Magnetization steps of spins 1/2 on a polyhedron of 6 triangles, 6 quadrilaterals and 1 hexagon

All 13 sites have spin s = 1/2. H = Σ J Sᵢ·Sⱼ over 24 bonds:
J = 1 on the path 1–2–…–13, 1–6, 1–7, 2–4, 2–6, 3–9, 4–9, 4–11, 5–12, 6–13, 7–10, 8–10, 10–13
Bound the lowest energy E(S) of each total spin. With M the total Sᶻ, which M are provably the ground state's in H − hM?

Bounds on E(S) are rounded outwards (lower ones down, upper ones up), and the largest ε is rounded up. Gaps, steps and percentages come from the printed numbers.

The polarized state has E(13/2) = 24×0.25 = 6. A magnon Σ uᵢS⁻ᵢ lowers this by ε if εuᵢ = Σⱼ J sⱼ(uᵢ − uⱼ). Here Σⱼ J sⱼ is 1.5 on {1,3,5,8,11,12,13}, 2 on {2,7,9} and 2.5 on {4,6,10}, which leads to ε(ε − 2)(ε³ − 7ε² + 14ε − 13/2)(ε⁴ − (15/2)ε³ + (79/4)ε² − (171/8)ε + 127/16)² = 0. The largest ε is the top root of ε³ − 7ε² + 14ε − 13/2, just under 3.6605. Magnons are bosons whose hard cores and SᶻSᶻ repulsion (J > 0) only raise the energy, so E(13/2 − k) ≥ 6 − 3.6605k, and ε is the saturation field.

For S = 7/2, split H − 2.7M into solvable pieces, whose minima add up to a lower bound. S(A) sums the spins on the sites A, and a ⊗ b → c gives the sizes of two spins and of their sum. M′ is a piece's own M:
  0.3 S₁·S₂ − 0.3M′ is least at 1/2 ⊗ 1/2 → 0: 0.3×(−0.75) − 0.3×0 = −0.225; likewise S₁·S₇, S₂·S₃, S₃·S₉, S₇·S₈ and S₈·S₉
  0.6 S₅·S₁₂ − 0.6M′ is least at 1/2 ⊗ 1/2 → 0: 0.6×(−0.75) − 0.6×0 = −0.45; likewise S₁₁·S₁₂ and S₁₂·S₁₃
  0.2 S₂·S(1,3) − 0.3M′ is least at 1/2 ⊗ 1 → 1/2: 0.2×(−1) − 0.3×(1/2) = −0.35; likewise S₇·S(1,8) and S₉·S(3,8)
  0.4 S₄·S(5,11) − 0.6M′ is least at 1/2 ⊗ 1 → 1/2: 0.4×(−1) − 0.6×(1/2) = −0.7; likewise S₆·S(5,13) and S₁₀·S(11,13)
  0.3 S₄·S(2,5,9,11) − 0.05M′ is least at 1/2 ⊗ 2 → 3/2: 0.3×(−1.5) − 0.05×(3/2) = −0.525; likewise S₆·S(2,5,7,13) and S₁₀·S(7,9,11,13)
  0.1 S₁₂·S(5,11) − 0.15M′ is least at 1/2 ⊗ 1 → 1/2: 0.1×(−1) − 0.15×(1/2) = −0.175; likewise S₁₂·S(5,13) and S₁₂·S(11,13)
  0.25 S(1,2,6)² − 0.75M′ is least at spin 1/2: 0.25×0.75 − 0.75×(1/2) = −0.1875; likewise S(1,6,7)², S(2,3,4)², S(3,4,9)², S(7,8,10)² and S(8,9,10)²
  0.2 S(2,5)·S(4,6) − 0.2M′ is least at 1 ⊗ 1 → 0: 0.2×(−2) − 0.2×0 = −0.4; likewise S(4,10)·S(9,11) and S(6,10)·S(7,13)
  0.1 S(4,12)·S(5,11) − 0.15M′ is least at 1 ⊗ 1 → 1: 0.1×(−1) − 0.15×1 = −0.25; likewise S(5,13)·S(6,12) and S(10,12)·S(11,13)
Bonds in several pieces get their full J: 0.5 + 0.3 + 0.2 = 1 on 1–2, 2–4; 2×0.5 = 1 on 1–6; 0.4 + 0.3 + 0.2 + 0.1 = 1 on 4–5; 0.6 + 4×0.1 = 1 on 5–12 (and bonds equivalent by symmetry). The pieces' fields total 2×0.75 + 4×0.3 = 2.7 on 1, 3, 8; 2×0.75 + 3×0.3 + 0.2 + 2×0.05 = 2.7 on 2, 7, 9; 2×0.75 + 0.6 + 2×0.2 + 0.15 + 0.05 = 2.7 on 4, 6, 10; 3×0.6 + 0.2 + 4×0.15 + 2×0.05 = 2.7 on 5, 11, 13; 3×0.6 + 6×0.15 = 2.7 on 12. Subtract the squares' s(s+1) terms, 3.375. The sum is −6×0.225 − 3×0.45 − 3×0.35 − 3×0.7 − 3×0.525 − 3×0.175 − 6×0.1875 − 3×0.4 − 3×0.25 − 3.375 = −14.4, so at M = S, E(S) ≥ −14.4 + 2.7S.

A moment bound minimizes ⟨H⟩ requiring only ⟨O†O⟩ ≥ 0 for spin polynomials O of a given degree (at degree 3, scalars and vectors on connected sites), and that S² acts as S(S+1) in the moments used. From degree 2 it also uses two facts about a sector's lowest state: ⟨[H, Sᵢ·Sⱼ×Sₖ]⟩ = 0, and ⟨[O, [H, O]]⟩ ≥ 0 for O = Σ c Sᵢ·Sⱼ. At S = 7/2 the sizes are 20 (<0.1 s), 414 (0.6 s) and 1998 (6 s) moments. Certified bounds on E(S), with the pieces retuned for each S:
S | multiplets | magnons ≥ | pieces ≥ | degree 1 ≥ | degree 2 ≥ | degree 3 ≥ | trial ≤
11/2 | 12 | 2.339 | 2.173 | −6.209 | 2.339 | 2.339 | 2.340
9/2 | 65 | −1.321 | −1.653 | −8.805 | −0.912 | −0.871 | −0.867
7/2 | 208 | −4.982 | −4.910 | −10.822 | −3.472 | −3.405 | −3.380
5/2 | 429 | −8.642 | −7.276 | −12.267 | −5.297 | −5.199 | −5.133
3/2 | 572 | −12.303 | −8.250 | −13.147 | −6.562 | −6.475 | −6.415
1/2 | 429 | −15.963 | −8.250 | −13.501 | −7.176 | −7.123 | −7.105

Relative to the spectrum's width, about 6 + 7.105 = 13.105, the worst gaps to the trial energies are 68% for magnons (at S = 1/2), 16% for pieces (at S = 5/2), 65% for degree 1 (at S = 11/2), 1.3% for degree 2 (at S = 5/2) and 0.50% for degree 3 (at S = 5/2).

M = S is lowest wherever its trial energy − hS is below the lower bound − hS′ of every other spin S′. That proves these steps below saturation:
  M = 1/2 between h = 0 and −6.475 + 7.105 = 0.63
  M = 3/2 between h = −6.415 + 7.123 = 0.708 and −5.199 + 6.415 = 1.216
  M = 5/2 between h = −5.133 + 6.475 = 1.342 and −3.405 + 5.133 = 1.728
  M = 7/2 between h = −3.38 + 5.199 = 1.819 and −0.871 + 3.38 = 2.509
  M = 9/2 between h = −0.867 + 3.405 = 2.538 and 2.339 + 0.867 = 3.206
  M = 11/2 between h = 2.34 + 0.871 = 3.211 and 6 − 2.34 = 3.66
The widest of these, at 7/13 of the full M, spans 19% of the saturation field.